Klein–Gordon levels of a pion bound to a Gaussian W nucleus, from both sides

In the continuum in three dimensions (ħ = c = 1, unit mass), (E − V)²ψ = (1 − ∇²)ψ with V = −0.54 erf(0.33r)/r. This models a fixed nucleus with Z = 74, with rounded parameters and no other forces, and mc² is taken as 139.6 MeV. Bound the lowest positive E for ℓ = 0, ℓ = 1 and ℓ = 2. Errors are relative to the binding energy 1 − E.

Bounds are rounded outwards (lower ones down, upper ones up). Errors come from the printed numbers.

In each sector, and for any φ(r), completing a square gives 1 − ∇² ≥ M = 1 + φ′ + (2ℓ + 2)φ/r − φ². A solution needs (E − V)² ≥ M somewhere, and V ≤ 0, so E ≥ inf L with L = V + √M. From above, a trial energy E < 1 is at or above the level once ⟨(E − V)²⟩ ≥ 1 + ⟨p²⟩ in some state, so any reduced radial function u gives E ≤ ⟨V⟩ + √(1 + ⟨p²⟩ − ⟨V²⟩ + ⟨V⟩²). From a simple start, and with coefficients from convex optimization, each step adds the term that does best and can be rounded and proved in interval arithmetic, with near ties going to the shorter formula. A few of the others, picked by rank, are compared with it, using unrounded and uncertified optima. The tables give L at a few radii, the lower bound's error, and the time to round and prove it. Errors are measured from the middle of a validated node count's interval.

Take ℓ = 0. A point nucleus gives no bound, since 0.54 > 0.5.
1. With φ = 0.3, M = 0.6/r + 0.91 and L ≥ 0.9013, tightest at r ≈ 3.4.
2. Adding r e^(−0.1r) removes 86% of the error. That gain would be 95% as large with r/√(25 + r²) and 29% with 1/(0.5 + r). With φ = 0.03 + 0.0876r e^(−0.1r), M = 0.06/r + 0.9991 + 0.2628e^(−0.1r) − 0.014016r e^(−0.1r) − 0.00767376r²e^(−0.2r) and L ≥ 0.9187, tightest at r ≈ 2.7 and 9.8.
3. Adding r/(25 + r²) removes 60% of the error. That gain would be 82% as large with r e^(−0.2r) and 36% with r e^(−2r). The constant drops out. With φ = 0.08r e^(−0.1r) + 0.527r/(25 + r²), M = 1 + 0.24e^(−0.1r) − 0.008r e^(−0.1r) − 0.0064r²e^(−0.2r) + 1.581/(25 + r²) − 0.08432r²e^(−0.1r)/(25 + r²) − 1.331729r²/(25 + r²)² and L ≥ 0.9204, tightest at r ≈ 3.2 and 8.2.
4. Adding r/√(25 + r²) removes 67% of the error. That gain would be 87% as large with r/(4 + r²) and under 1% with a constant. With φ = −0.007r e^(−0.1r) + 0.5r/(25 + r²) + 0.377r/√(25 + r²), φ′ + 2φ/r = 0.0007(r − 30)e^(−0.1r) + 0.5(75 + r²)/(25 + r²)² + 0.377(75 + 2r²)/(25 + r²)^(3/2) and L ≥ 0.92117, tightest at r ≈ 3.6.
A node count gives 0.9215564 < E < 0.9215565.
step | L(0.9) | L(2.5) | L(4.5) | L(7.4) | L(10) | error | time
1 | 1.0603 | 0.9089 | 0.9057 | 0.9226 | 0.9309 | 26% | 20 ms
2 | 0.9401 | 0.9189 | 0.9219 | 0.9208 | 0.9188 | 3.6% | 60 ms
3 | 0.9297 | 0.9210 | 0.9212 | 0.9207 | 0.9215 | 1.5% | 90 ms
4 | 0.92380 | 0.92165 | 0.92135 | 0.92141 | 0.92125 | 0.49% | 0.2 s
u = r e^(−0.27r) has ⟨p²⟩ = 0.0729, ⟨V⟩ ≈ −0.11075 and ⟨V²⟩ ≈ 0.01418, so the root is about 1.03488 and E ≤ 0.9242 (3.4%). u = r e^(−0.412√(r² + 25)) has ⟨p²⟩ ≈ 0.0771512, ⟨V⟩ ≈ −0.1155462 and ⟨V²⟩ ≈ 0.0148518, so the root is about 1.0371356 and E ≤ 0.921590 (0.043%). The Schrödinger level, near 0.92299 with its rest mass, is too high by about 1.8%.

Take ℓ = 1. As V ≥ −0.54/r, N = ½ + √(2.25 − 0.2916) ≈ 1.89943 gives E ≥ N/√(N² + 0.2916) ≥ 0.9618 (8.7%).
1. With φ = 0.27, M = 1.08/r + 0.9271 and L ≥ 0.9626, tightest at r ≈ 6.0 and ∞.
2. Adding e^(−0.5r) removes 77% of the error. That gain would be 63% as large with r e^(−r). With φ = 0.2633 − 0.26e^(−0.5r), M = 1.0532/r + 0.93067311 − 1.04e^(−0.5r)/r + 0.266916e^(−0.5r) − 0.0676e^(−r) and L ≥ 0.96435, tightest at r ≈ 5.8 and 10.
3. Adding e^(−2r) removes 69% of the error. That gain would be 94% as large with r/√(1 + r²). With φ = 0.2608 − 0.366e^(−0.5r) + 0.5e^(−2r), M = 1.0432/r + 0.93198336 − 1.464e^(−0.5r)/r + 0.3739056e^(−0.5r) − 0.133956e^(−r) + 2e^(−2r)/r − 1.2608e^(−2r) + 0.366e^(−2.5r) − 0.25e^(−4r) and L ≥ 0.96471, tightest at r ≈ 4.4 and 11.
A node count gives 0.96487130 < E < 0.96487132.
step | L(3) | L(5.5) | L(9.1) | L(14) | L(20) | error | time
1 | 0.9836 | 0.9628 | 0.9633 | 0.9635 | 0.9635 | 6.5% | 20 ms
2 | 0.97182 | 0.96436 | 0.96439 | 0.96446 | 0.96464 | 1.5% | 90 ms
3 | 0.96545 | 0.96489 | 0.96480 | 0.96479 | 0.96505 | 0.46% | 0.2 s
u = r² e^(−0.25r) has ⟨p²⟩ = 1/16 = 0.0625, ⟨V⟩ ≈ −0.065255 and ⟨V²⟩ ≈ 0.005186, so the root is about 1.030326 and E ≤ 0.96508 (0.59%). u = r² e^(−0.268√(r² + 9)) has ⟨p²⟩ ≈ 0.06249861, ⟨V⟩ ≈ −0.06548892 and ⟨V²⟩ ≈ 0.00513696, so the root is about 1.03036423 and E ≤ 0.9648754 (0.012%).

Take ℓ = 2. As V ≥ −0.54/r, N = ½ + √(6.25 − 0.2916) ≈ 2.94098 gives E ≥ N/√(N² + 0.2916) ≥ 0.983557 (0.23%).
1. With φ = 0.184, M = 1.104/r + 0.966144 and L ≥ 0.9829, tightest at r ≈ 6.1 and ∞.
2. Adding r/(25 + r²) removes 95% of the error. That gain would be 99.8% as large with 1/(2 + r). With φ = 0.18 + 0.0723r/(25 + r²), M = 1.08/r + 0.9676 + 0.5061/(25 + r²) − 0.026028r/(25 + r²) − 0.14982729r²/(25 + r²)² and L ≥ 0.983561, tightest at r ≈ 7.2 and 20.
3. Adding r e^(−r) removes 68% of the error. That gain would be 39% as large with r/√(400 + r²). With φ = 0.1804 + 0.0578r/(25 + r²) − 0.29r e^(−r), M = 1.0824/r + 0.96745584 + 0.4046/(25 + r²) − 0.02085424r/(25 + r²) − 2.03e^(−r) + 0.394632r e^(−r) − 0.11894084r²/(25 + r²)² + 0.033524r²e^(−r)/(25 + r²) − 0.0841r²e^(−2r) and L ≥ 0.983584, tightest at r ≈ 12 and 28.
A node count gives 0.98359506 < E < 0.98359507.
step | L(6) | L(12) | L(18) | L(26) | L(40) | error | time
1 | 0.98291 | 0.98366 | 0.98365 | 0.98352 | 0.98337 | 4.2% | 30 ms
2 | 0.983720 | 0.983587 | 0.983563 | 0.983566 | 0.983586 | 0.21% | 80 ms
3 | 0.983844 | 0.983585 | 0.983586 | 0.983585 | 0.983585 | 0.067% | 0.2 s
u = r³ e^(−0.18r) has ⟨p²⟩ = 0.0324, ⟨V⟩ ≈ −0.03237010 and ⟨V²⟩ ≈ 0.00125126, so the root is about 1.01597075 and E ≤ 0.9836007 (0.034%). u = r^3.01 e^(−0.184r) has ⟨p²⟩ ≈ 0.033631491, ⟨V⟩ ≈ −0.032977221 and ⟨V²⟩ ≈ 0.001297461, so the root is about 1.016573424 and E ≤ 0.9835963 (0.0075%).

Without the node counts, the best bounds above put the steps from one of these levels to the next between 6.019 and 6.102 MeV, and between 2.611 and 2.637 MeV.